Stability against breakup of t d p̄ μ⁻

Four point charges move in continuous three-dimensional space, with H = Σ pᵢ²/2mᵢ + Σᵢ<ⱼ qᵢqⱼ/rᵢⱼ and ħ = 1. Particles 1 to 4 are t, d, p̄, μ⁻, with charges +1, +1, −1, −1 and masses 26.58, 17.75, 8.88, 1 in muon masses, so that energies are in muonic hartree. Only Coulomb forces act, and nothing decays. E is the bottom of the spectrum, at zero total momentum. Labels such as 13 name groups of particles. Is there a bound state, and by how much?

All bounds are rounded outwards (lower ones down, upper ones up), with T and the required −V rounded up. Percentages come from the printed numbers and, except the first trial function's, are rounded down.

By the HVZ theorem the continuum starts at the lowest breakup into two fragments. A trial energy proves binding only against lower bounds on those. A fragment with no attraction counts as 0, and a pair with attraction −g/r and ν = 1/mᵢ + 1/mⱼ has −g²/(2ν). Triples are bounded below by a verified local energy (Barta) or by their pairs. Upper bounds come from Gaussians or from their own breakups. Rounded outwards:
13 (t p̄): g = 1, ν = 1/26.58 + 1/8.88, energy [−3.3282, −3.3281]
14 (t μ⁻): g = 1, ν = 1/26.58 + 1, energy [−0.4819, −0.4818]
23 (d p̄): g = 1, ν = 1/17.75 + 1/8.88, energy [−2.9595, −2.9594]
24 (d μ⁻): g = 1, ν = 1/17.75 + 1, energy [−0.4734, −0.4733]
123 (t d p̄): [−3.4070, −3.3846], at least 1.6% below its pair 13
124 (t d μ⁻): [−0.5400, −0.5385], at least 11% below its pair 14
134 (t p̄ μ⁻): [−3.3346, −3.3281], not shown to be below its pair 13
234 (d p̄ μ⁻): [−2.9653, −2.9594], not shown to be below its pair 23

The breakups are:
fragments | their charges | energy
13 + 24 | 0, 0 | [−3.8016, −3.8014]
14 + 23 | 0, 0 | [−3.4414, −3.4412]
123 + 4 | +1, −1 | [−3.4070, −3.3846]
134 + 2 | −1, +1 | [−3.3346, −3.3281]
234 + 1 | −1, +1 | [−2.9653, −2.9594]
124 + 3 | +1, −1 | [−0.5400, −0.5385]
12 + 34 | +2, −2 | 0
The lowest is 13 + 24.

A first trial function is exp(−Σ aᵢⱼrᵢⱼ²), with a₁₃ = 13, a₁₄ = 0.0051, a₂₃ = 0.067, a₂₄ = 0.25 and the rest zero. Its kinetic energy is (3/2)Σaν ≈ (3/2)(13 × 0.1502 + 0.0051 × 1.038 + 0.067 × 0.1690 + 0.25 × 1.056) ≈ 3.35. Each ⟨1/r⟩ is √(8/(πΩ)), where Ω is the pair's resistance in a network of conductances aᵢⱼ: Ω₁₂ = 13.96, Ω₁₃ = 0.07690, Ω₁₄ = 17.32, Ω₂₃ = 13.89, Ω₂₄ = 3.926, Ω₃₄ = 17.26. The potential energy is 0.4271 − 5.754 − 0.3834 − 0.4282 − 0.8054 + 0.3841 ≈ −6.56. The total, about −3.21, is 16% short of −3.8016.

Sums of such Gaussians, with every aᵢⱼ locally optimized as a random search adds terms, under a growing cap on their widths, give in ball arithmetic the upper bounds U. Margins are relative, and rounded down.
Gaussians | U | margin below −3.8016 | seconds
1 | −3.22 | −15.3% | 0.2
3 | −3.70 | −2.68% | 0.5
8 | −3.79 | −0.306% | 1.5
20 | −3.8008 | −0.0211% | 3.2
60 | −3.8634 | 1.62% | 6.5
200 | −3.8659 | 1.69% | 22

U first passes −3.8016 with 60 Gaussians. The system is bound, by at least 0.0643. A separate splitting of H into triples gives E ≥ −4.219, so the binding energy is at most 0.418.

In the last trial state (⟨1/r⟩ is rounded so as to raise the energy, and ⟨r⟩ is uncertified):
pairs | qᵢqⱼ | ⟨1/r⟩ | ⟨r⟩ | ⟨r⟩ of the pair alone
12 | +1 | 1.9048 | 0.710 | –
13 | −1 | 5.7082 | 0.287 | 0.225
14 | −1 | 0.85775 | 1.68 | 1.56
23 | −1 | 2.9645 | 0.631 | 0.253
24 | −1 | 0.93811 | 1.58 | 1.58
34 | +1 | 0.83198 | 1.69 | –
Its potential energy is thus V ≤ −7.7317, and its kinetic energy is found to be T ≤ 17.724/m₁ + 5.8964/m₂ + 21.363/m₃ + 0.46131/m₄. For other masses the same state, best dilated, gives E ≤ −V²/(4T). That proves binding if it's below each breakup whose fragments don't have opposite charges, since a 1/r tail binds any that do. For example:
change | T | E ≤ | those breakups ≥ | verdict
m₁ × 0.8 | 4.0328 | −3.705 | −3.606 (13 + 24) | bound
m₁ × 1.25 | 3.7327 | −4.003 | −3.977 (13 + 24) | bound
m₂ × 0.8 | 3.9492 | −3.784 | −3.796 (13 + 24) | undecided
m₂ × 1.25 | 3.7997 | −3.933 | −3.807 (13 + 24) | bound
m₃ × 0.8 | 4.4675 | −3.345 | −3.277 (13 + 24) | bound
m₃ × 1.25 | 3.3850 | −4.415 | −4.389 (13 + 24) | bound
m₄ × 0.8 | 3.9814 | −3.753 | −3.711 (13 + 24) | bound
m₄ × 1.25 | 3.7738 | −3.960 | −3.913 (13 + 24) | bound
At the original masses it's enough that −V ≥ 7.6675 > √(4 × 3.8661 × 3.8016). The repulsions add up to at most 2.737 and can only raise thresholds, so they could all be 2.3% stronger.

Suppose that only one level of the trial state's symmetry lay below ρ = −3.8016, which isn't proved. With the state's variance of 0.639 and ρ − U ≥ 0.0643, Temple's inequality would give E ≥ −3.865991 − 0.639/0.0643 ≥ −13.81, no better than −4.219. A further calculation, which weights the residual by the inverse kinetic energy (Lehmann and Goerisch), would give −3.8768. Without the hypothesis, this shows only that some level lies between that value and ρ.